The anatomy of a DQG certificate for triplet BeB⁻, (6e, 8o)

The bond length is set to 1.86 Å. H is the Coulomb Hamiltonian of 6 electrons in the 8 natural orbitals of a ³A₂ CASSCF/cc-pVDZ solution, with 2 inner orbitals (2 a₁) kept full. This finite model is defined by its integrals in double precision, and its lower bounds say nothing about the continuum.

Orbitals (C2v labels; main atomic weights):
1 (a₁): σ; B 2s 63%, Be 2s 27%
2 (a₁): nonbonding σ; Be 2s 40%, B 2s 27%, B 2p 23%
3 (b₁), 4 (b₂): π; B 2p 74%, Be 2p 24%
5 (a₁): σ; B 2p 53%, Be 2p 29%
6 (b₁), 7 (b₂): π*; Be 2p 73%, B 2p 25%
8 (a₁): σ*; Be 2p 57%, Be 2s 16%

The determinant Φ with occupations |22110000⟩ and unpaired spins up lies at −39.1007 hartree. E is H's lowest triplet eigenvalue, in millihartree (mEh) from there, and −E will be called the correlation energy. Which spin and symmetry blocks of the D, Q and G conditions carry the lower bound, and which squares hold its slack?

Energy bounds are rounded outwards (lower ones down, upper ones up). The gaps and percentages that follow come from the printed numbers, except the channels' shares in Φ and Ψ, which are rounded to add up to 100%.

⟨H⟩ is linear in the one- and two-electron density matrices (the moments), so its minimum under conditions that every state obeys is a lower bound, here certified in interval arithmetic. The minimizing moments are called the optimum. With annihilators a, occupations n = a†a and their total N, ⟨B†B⟩ ≥ 0 for any linear combination B of monomials aa (D), a†a† (Q) or a†a (G). For aaa (T1) or a†aa (T2), the three-electron terms cancel in ⟨B†B + BB†⟩ ≥ 0. T2′ is ⟨B†B + CC†⟩ ≥ 0, where C is of type a†aa and B adds single annihilators to it. The moments are averaged over the triplet (Φ's and Ψ's below, too), and obey the sum rules ⟨S²⟩ = 2 and ⟨X(N − 6)⟩ = 0 for X = 1 or a†a. So the 6 electrons form 5 singlet and 10 triplet pairs, and the 10 holes 14 and 31. The singlet operators are P(p,q) = (a_p↑a_q↓ + a_q↑a_p↓)/√2, P(p,p) = a_p↑a_p↓ and C(p,q) = (a†_p↑a_q↑ + a†_p↓a_q↓)/√2, and the triplets are represented by R(p,q) = a_p↑a_q↑ and M(p,q) = a†_p↑a_q↓. Each condition thus splits into a singlet and a triplet channel, which are matrices with a row for each operator.

Full CI (384 ³A₂ functions) gives a state Ψ with the leading weights |22110000⟩ 0.786, |20112000⟩ 0.100, |21111000⟩ 0.020, |21011100⟩ 0.018, |21101010⟩ 0.018, |11210100⟩ 0.0072 and occupations 1.956, 1.686, 0.975, 0.975, 0.283, 0.052, 0.052, 0.020. Another triplet lies only about 40 mEh higher, so an optimum may resemble a mixture of states more than Ψ. Ψ proves E ≤ −105.22 and is numerically exact, so a lower bound's gap to that is its own slack. DQG gives E ≥ −145.5 in 0.09 s, a gap of 40.28 mEh, or 38% of the correlation energy.

The multipliers found write H − L = Σ w B†B, with L the bound and w ≥ 0 in mEh, up to the sum rules and the spin average. So in Φ the squares add up to −L = 145.5 mEh. These are the largest, with the leading terms of each normalized B (all such details are uncertified).
block | terms of B that annihilate Φ | its other terms | w | ⟨B†B⟩ in Φ | product
G singlet A₁ | 0.40 C(2,5) − 0.39 C(3,6) + 0.39 C(4,7) + … | 0.24 C(5,2) − 0.18 C(6,3) + 0.18 C(7,4) − 0.08 C(2,2) − 0.07 C(8,1) + … | 765 | 0.094 | 71.9
Q singlet A₁ | 0.75 P†(1,1) − 0.34 P†(1,2) + 0.30 P†(2,2) + … | 0.18 P†(5,5) − 0.09 P†(3,6) + 0.09 P†(4,7) + 0.06 P†(8,8) + 0.06 P†(6,6) + … | 185 | 0.053 | 9.81
D singlet A₁ | 0.44 P(6,6) + 0.44 P(7,7) + 0.38 P(8,8) + … | 0.18 P(2,2) + 0.12 P(1,1) − 0.07 P(1,2) | 170 | 0.052 | 8.84
G singlet B₁ | 0.65 C(1,3) + 0.58 C(2,6) − 0.23 C(1,6) + … | 0.15 C(3,1) + 0.12 C(6,2) − 0.05 C(5,3) − 0.04 C(8,3) − 0.03 C(6,1) + … | 219 | 0.030 | 6.57
That is 67% of the sum.

In Ψ they add up to the gap, and the bound would be exact if every B annihilated Ψ. These are the largest there.
block | terms of B that annihilate Φ | its other terms | w | ⟨B†B⟩ in Ψ | product
G singlet A₁ | 0.40 C(2,5) − 0.39 C(3,6) + 0.39 C(4,7) + … | 0.24 C(5,2) − 0.18 C(6,3) + 0.18 C(7,4) − 0.08 C(2,2) − 0.07 C(8,1) + … | 765 | 0.0070 | 5.36
G singlet B₁ | 0.65 C(1,3) + 0.58 C(2,6) − 0.23 C(1,6) + … | 0.15 C(3,1) + 0.12 C(6,2) − 0.05 C(5,3) − 0.04 C(8,3) − 0.03 C(6,1) + … | 219 | 0.011 | 2.41
G singlet B₂ | 0.65 C(1,4) − 0.58 C(2,7) + 0.23 C(1,7) + … | 0.15 C(4,1) − 0.12 C(7,2) − 0.05 C(5,4) − 0.04 C(8,4) + 0.03 C(7,1) + … | 219 | 0.011 | 2.41
G triplet A₁ | 0.75 M(1,2) − 0.53 M(1,1) + 0.19 M(1,8) + … | −0.04 M(6,3) + 0.04 M(7,4) − 0.01 M(5,2) + 0.01 M(3,3) + 0.01 M(4,4) + … | 203 | 0.010 | 2.03
That is 30% of the sum.

Each channel's share of those two sums, over all its squares before rounding, and the bound without it:
channel | rows | in Φ | in Ψ | E ≥ without it | factor on the gap
D singlet | 36 | 17% | 17% | −172.0 | ×1.66
D triplet | 28 | < 1% | 9% | −151.7 | ×1.15
Q singlet | 36 | 10% | 8% | −157.5 | ×1.30
Q triplet | 28 | < 1% | < 1% | −145.5 | ×1.00
G singlet | 64 | 68% | 46% | −582 | ×11.8
G triplet | 64 | 5% | 20% | −168.6 | ×1.57

Without the G singlet, the optimum violates G, for example on orbitals 1 [σ], 2 [nonbonding σ], 4 [π] and 7 [π*]. Take B₁ = a†₇↑a₄↑ and B₂ = a†₁↑a₂↑.
rounded mean of | Ψ | optimum
B₁†B₁ = n₄↑(1−n₇↑) = n₄↑ − n₄↑n₇↑ | 0.481 | 0.288
B₂†B₂ = (1−n₁↑)n₂↑ = n₂↑ − n₁↑n₂↑ | 0.018 | −0.013
B₁†B₂ = a†₄↑a₇↑a†₁↑a₂↑ = a†₁↑a†₄↑a₇↑a₂↑ | 0.005 | 0.210
The last column's −0.013 for B₂ is already impossible, and the cross term makes it worse. For B = B₁ − 2B₂, ⟨B†B⟩ = 0.288 − 4×0.013 − 4×0.210 = −0.604, against 0.533 in Ψ.

Without the D singlet, the optimum violates D, for example on orbitals 4 [π] and 7 [π*]. Take B₁ = a₄↓a₄↑ and B₂ = a₇↓a₇↑.
rounded mean of | Ψ | optimum
B₁†B₁ = n₄↑n₄↓ | 0.008 | 0.041
B₂†B₂ = n₇↑n₇↓ | 0.005 | 0.014
B₁†B₂ = a†₄↑a†₄↓a₇↓a₇↑ | 0.000 | −0.112
In the last column the cross term's size exceeds the Cauchy–Schwarz limit √(0.041×0.014) = 0.024. For B = B₁ + B₂, ⟨B†B⟩ = 0.041 + 0.014 − 2×0.112 = −0.169, against 0.013 in Ψ.

Without the G triplet, the optimum violates G, for example on orbital 1 [σ]. For B = a†₁↑a₁↓, B†B = (1−n₁↑)n₁↓ = n₁↓ − n₁↑n₁↓ has the mean 0.015 in Ψ, but −0.047 in that optimum.

Without the Q singlet, the optimum violates Q, for example on orbitals 1 [σ] and 3 [π]. Take B₁ = a†₃↑a†₃↓ and B₂ = a†₁↑a†₁↓.
rounded mean of | Ψ | optimum
B₁†B₁ = (1−n₃↑)(1−n₃↓) = 1 − n₃↑ − n₃↓ + n₃↑n₃↓ | 0.033 | 0.088
B₂†B₂ = (1−n₁↑)(1−n₁↓) = 1 − n₁↑ − n₁↓ + n₁↑n₁↓ | 0.007 | 0.034
B₁†B₂ = a₃↓a₃↑a†₁↑a†₁↓ = a†₁↑a†₁↓a₃↓a₃↑ | −0.003 | −0.095
In the last column the cross term's size exceeds the Cauchy–Schwarz limit √(0.088×0.034) = 0.055. For B = B₁ + B₂, ⟨B†B⟩ = 0.088 + 0.034 − 2×0.095 = −0.068, against 0.034 in Ψ.

Without the D triplet, the optimum violates D, for example on orbitals 4 [π] and 7 [π*]. For B = a₇↑a₄↑, B†B = n₄↑n₇↑ has the mean 0.007 in Ψ, but −0.014 in that optimum.

Dropping a single symmetry block of G gives these lower bounds, and factors on the gap.
symmetry | rows | singlet | triplet
A₁ | 24 | −537 (×10.7) | −164.7 (×1.48)
A₂ | 8 | −147.0 (×1.04) | −145.5 (×1.00)
B₁ | 16 | −168.0 (×1.56) | −147.1 (×1.04)
B₂ | 16 | −168.0 (×1.56) | −147.1 (×1.04)

Adding three-index channels to DQG, one at a time:
added | rows | E ≥ | gap closed | seconds
T1 doublet | 168 | −135.8 | 24% | 0.2
T1 quartet | 56 | −145.4 | 0.2% | 0.1
T2′ doublet | 520 | −110.88 | 86% | 0.9
T2′ quartet | 224 | −135.1 | 26% | 0.2
all four | 968 | −110.84 | 86% | 1.1